Five quantum particles joined as a network of 5 bonds: bounds from springs

Five distinguishable particles of mass 1, except that numbers 1 and 2 have mass 2, move in the two-dimensional continuum at zero total momentum. They are bonded along 15, 25, 34, 35, 45, and H = Σpᵢ²/2mᵢ + Σ_bonds v(r), with ħ = 1. Bound the ground-state energy E for v = ln r and v = r⁴.

Bounds are rounded outwards (lower ones down, upper ones up), and the constants in their formulas in the safe direction; error margins can move even an exact value by one in its last digit. Percentages come from the printed numbers.

If the kinetic energy is at least Σap², with each p conjugate to its bond, then E is at least the sum of the lowest levels e(a) of ap² + v. The naive split divides each particle's 1/2m equally among its bonds. Any springs kr²/2 on the bonds give a split that wastes nothing: if their ground state has ⟨r²⟩ = D on a bond, then a = kD²/2 and p = Σₗ⟨rₗ·r⟩pₗ/⟨r²⟩ (optimized Hall–Post). In the tables D, a and e are rounded down in turn, and sums count each bond of a row. For k = 1 the normal modes' z = ω² solve (2z − 1)(z − 3)(2z² − 11z + 7) = 0, and are 0.500, 0.734, 3, 4.77, so Σω = ΣD ≈ 5.48.
bonds | naive a | D | a
15, 25 | 1/4 + 1/8 = 3/8 | 1.072437 | 0.575060
34 | 1/4 + 1/4 = 1/2 | 1.154700 | 0.666666
35, 45 | 1/4 + 1/8 = 3/8 | 1.089795 | 0.593826

For v = ln r, scaling gives e(a) ≥ 0.526508 + (ln a)/2. The best springs obey k ∝ 1/D, solved by iteration (0.04 s) and rounded.
bond | naive e | e at k = 1 | tuned k | D | a | e
15 (×2) | 0.0360 | 0.24986 | 1 | 1.07388 | 0.57660 | 0.25120
34 | 0.1799 | 0.32377 | 0.89 | 1.20824 | 0.64963 | 0.31083
35 (×2) | 0.0360 | 0.26592 | 0.96 | 1.11820 | 0.60017 | 0.27123
Summing over bonds gives E ≥ 0.3239 (naive), 1.35533 (k = 1) and 1.35569 (tuned k). Parabolas α + 0.867 kr²/2 that touch v lie above it, so envelope theory gives Σα + Σω ≤ −2.0441 + 5.3701 × √0.867, and E ≤ 2.9562. A Gaussian with variances sD has ⟨H⟩ ≤ 1.3426/s + 2.5 ln s + 0.56743, so E ≤ 1.5133 at s = 0.537. Write it as exp(−ρ²/4s). Any function of this hyperradius ρ sees at most −0.67130∇² + 5 ln ρ − 4.3057 in 8 dimensions, the operator that reproduces those terms, so E ≤ 1.4636. A sum of 50 Gaussians reaches 1.3998 (7.5 s).
Thus 1.35569 ≤ E ≤ 1.3998. Relative to ⟨T⟩ = 2.5, the three splits fall short by 43%, 1.8% and 1.8%, and the envelope misses by 62%. Tuning the springs closes under 1% of the gap left at k = 1.

For v = r⁴, scaling gives e(a) ≥ 2.34482 a^(2/3). The best springs obey k ∝ D, solved by iteration (0.04 s) and rounded.
bond | naive e | e at k = 1 | tuned k | D | a | e
15 (×2) | 1.2193 | 1.62150 | 0.95 | 1.100297 | 0.575060 | 1.62150
34 | 1.4771 | 1.78943 | 1 | 1.164445 | 0.677966 | 1.80959
35 (×2) | 1.2193 | 1.65659 | 0.95 | 1.113043 | 0.588460 | 1.64659
Summing over bonds gives E ≥ 6.3543 (naive), 8.34561 (k = 1) and 8.34577 (tuned k). Parabolas α + 2.79 kr²/2 that touch v lie below it, so envelope theory gives Σα + Σω ≥ −2.2428 + 5.3697 × √2.79, and E ≥ 6.7263. A Gaussian with variances sD has ⟨H⟩ ≤ 1.3425/s + 50.040 s², so E ≤ 8.4753 at s = 0.238. Functions of its hyperradius see at most −0.67125∇² + 0.62551 ρ⁴ in 8 dimensions, so E ≤ 8.4206. A sum of 50 Gaussians reaches 8.3738 (2.5 s).
Thus 8.34577 ≤ E ≤ 8.3738. Relative to the best upper bound, the three splits fall short by 24%, 0.34% and 0.33%, and the envelope misses by 20%. Tuning the springs closes under 1% of the gap left at k = 1.